Sturmian bounds for H₁₂¹¹⁺ as a dodecagon

Nuclei 1–12, each of charge 1, are fixed in order around a regular dodecagon of side 1.2 about the origin of the xy plane, with 1 on the x axis. An electron in ℝ³, at distances r₁, …, r₁₂ from them, has H = −½Δ − 1/r₁ − … − 1/r₁₂ in atomic units. We enclose its ground energy E.

Bounds are rounded outwards (lower ones down, upper ones up). Gaps come from the printed bounds.

The point group D₁₂h makes all 12 sites equivalent. The table gives the distances Rᵢⱼ, the potential of the other charges Zⱼ, and ⟨H⟩ (rounded up) in each nucleus's own 1s orbital. Distances, overlaps and matrices are shown rounded, but used unrounded.
site | to 1–12 | Σ Zⱼ/Rᵢⱼ | 1s energy
1 | 1.2 (×2), 2.32 (×2), 3.28 (×2), 4.02 (×2), 4.48 (×2), 4.64 | 4.30 | −4.43
Site 1 gives E ≤ −4.43, and merging all 12 units of charge gives E ≥ −72.

In the inner product of −½Δ + k²/2, k/rᵢ = Σₙ Pᵢₙ/n, where Pᵢₙ projects on the n² Sturmians of shell n about site i (hydrogen orbitals, all with exponent k). So H ≥ −k²/2 exactly when K = Σ ZᵢPᵢₙ/n is at most k (Birman–Schwinger). Past shell N, replacing 1/n by 1/(N+1) raises K and gives a lower bound on E, while replacing it by 0 gives an upper bound. As Σₙ Pᵢₙ = 1, either leaves a finite matrix.

For N = 1, K ≤ 6 + ½Σ ZᵢPᵢ₁, and that sum's nonzero eigenvalues are those of Mᵢⱼ = S(Rᵢⱼ)Zⱼ, with the overlap S(R) = (1+kR)e^(−kR). For a positive v, the top one lies between the least and greatest (Mv)ᵢ/vᵢ (Collatz–Wielandt). At k = 6.6, S(1.2) = 0.0032 and the rest are under 0.0005. Each row sums to 1 + 2×0.0032 + …, which unrounded is at most 1.007. So K ≤ 6 + 1.007/2 ≤ 6.6, and E ≥ −21.78.
For the upper bound, K ≥ Σ ZᵢPᵢ₁. At k = 1.85, S(1.2) = 0.350, S(2.32) = 0.073, S(3.28) = 0.016, S(4.02) = 0.0050, S(4.48) = 0.0023 and S(4.64) = 0.0018. Each row sums to 1 + 2×0.350 + 2×0.073 + 2×0.016 + 2×0.0050 + 2×0.0023 + 0.0018, which unrounded is at least 1.893. So K reaches 1.893 ≥ 1.85, and E ≤ −1.71125.

For N = 2, K ≤ 4 + Σ Zᵢ(2Pᵢ₁/3 + Pᵢ₂/6). The ground state is positive, hence symmetric, which leaves 3 functions: the 1s, the 2s and the 2p that points away from the centroid, each summed over equivalent sites and divided by the root of their number. With w = kR, overlaps along a bond are e^(−w) times −2w²/3 (1s, 2s), 1+w−2w²/3+w³/3 (2s, 2s), 2w(1+w)/3 (1s, facing 2p), w(1+w−w²)/3 (2s, facing 2p), 1+w−w³/3 (parallel 2pσ) and 1+w+w²/3 (2pπ). At k = 4.75, let G be the Gram matrix, and d be 4.75 − 4 divided by 2Zᵢ/3 or Zᵢ/6. Then G ≤ diag(d) proves K ≤ k.
G | 1s | 2s | 2p | d
1s | 1.045 | −0.148 | −0.046 | 1.125
2s | −0.148 | 1.326 | 0.092 | 4.5
2p | −0.046 | 0.092 | 1.139 | 4.5
diag(d) − G has the positive pivots 0.0798, 2.90 and 3.32, so E ≥ −11.28125.

More shells, with k tuned, give these bounds in interval arithmetic. Only functions invariant under D₁₂h are needed, as the ground state is positive.
N | functions | tail 12/(N+1) | lower | upper | gap/(−E) | time
1 | 1 | 6 | −21.2 | −1.7 | 379% | 20 ms
2 | 3 | 4 | −11.1 | −2.4 | 169% | 20 ms
3 | 7 | 3 | −7.66 | −3.10 | 89% | 20 ms
4 | 13 | 12/5 | −6.30 | −3.70 | 51% | 10 ms
6 | 34 | 12/7 | −5.37 | −4.64 | 14% | 30 ms
8 | 70 | 4/3 | −5.20 | −5.00 | 3.9% | 40 ms
12 | 203 | 12/13 | −5.160 | −5.133 | 0.52% | 0.2 s
16 | 444 | 12/17 | −5.1543 | −5.1454 | 0.17% | 0.5 s
20 | 825 | 4/7 | −5.1528 | −5.1481 | 0.091% | 1.8 s
From N = 12 to 20 the gap falls like N^−3.4. The upper bound passes site 1's −4.43 by N = 6. An uncertified Ritz calculation in 552 Gaussians gives −5.1510.

A cut only misprices the weight beyond it. Here, uncertified, are the N = 20 trial state's weights ⟨Pᵢₙ⟩ in percent, the Gaussians' ⟨1/rᵢ⟩ = −∂E/∂Zᵢ, and the same derivative of the N = 2 lower bound.
site | n=1 | 2 | 3 | 4 | 5 | 6 | 7 | 8 | n>8 | ⟨1/rᵢ⟩ | at N=2
1 | 5.7 | 9.8 | 11.9 | 12.6 | 13.0 | 14.0 | 13.1 | 9.7 | 10.2 | 0.489 | 1.77
So ⟨−½Δ⟩ ≈ −5.151 + 12×0.489 ≈ 0.72.

Multiplying every length by t, at N = 20, with the nuclear repulsion U ≥ 25.79/t:
t | E | gap/(−E) | E + U at least
0.25 | [−16.2472, −16.2458] | 0.0086% | 86.9
0.5 | [−9.3008, −9.2987] | 0.023% | 42.2
0.75 | [−6.5976, −6.5945] | 0.047% | 27.7
1 | [−5.1528, −5.1481] | 0.091% | 20.6
1.25 | [−4.2523, −4.2456] | 0.16% | 16.3
1.5 | [−3.6368, −3.6276] | 0.25% | 13.5
2 | [−2.850, −2.833] | 0.60% | 10.0
E rises with t (Lieb–Simon), so each row's lower bound holds out to the next, starting from −72 at t = 0. That keeps E + U above hydrogen's −0.5 for all t ≤ 2.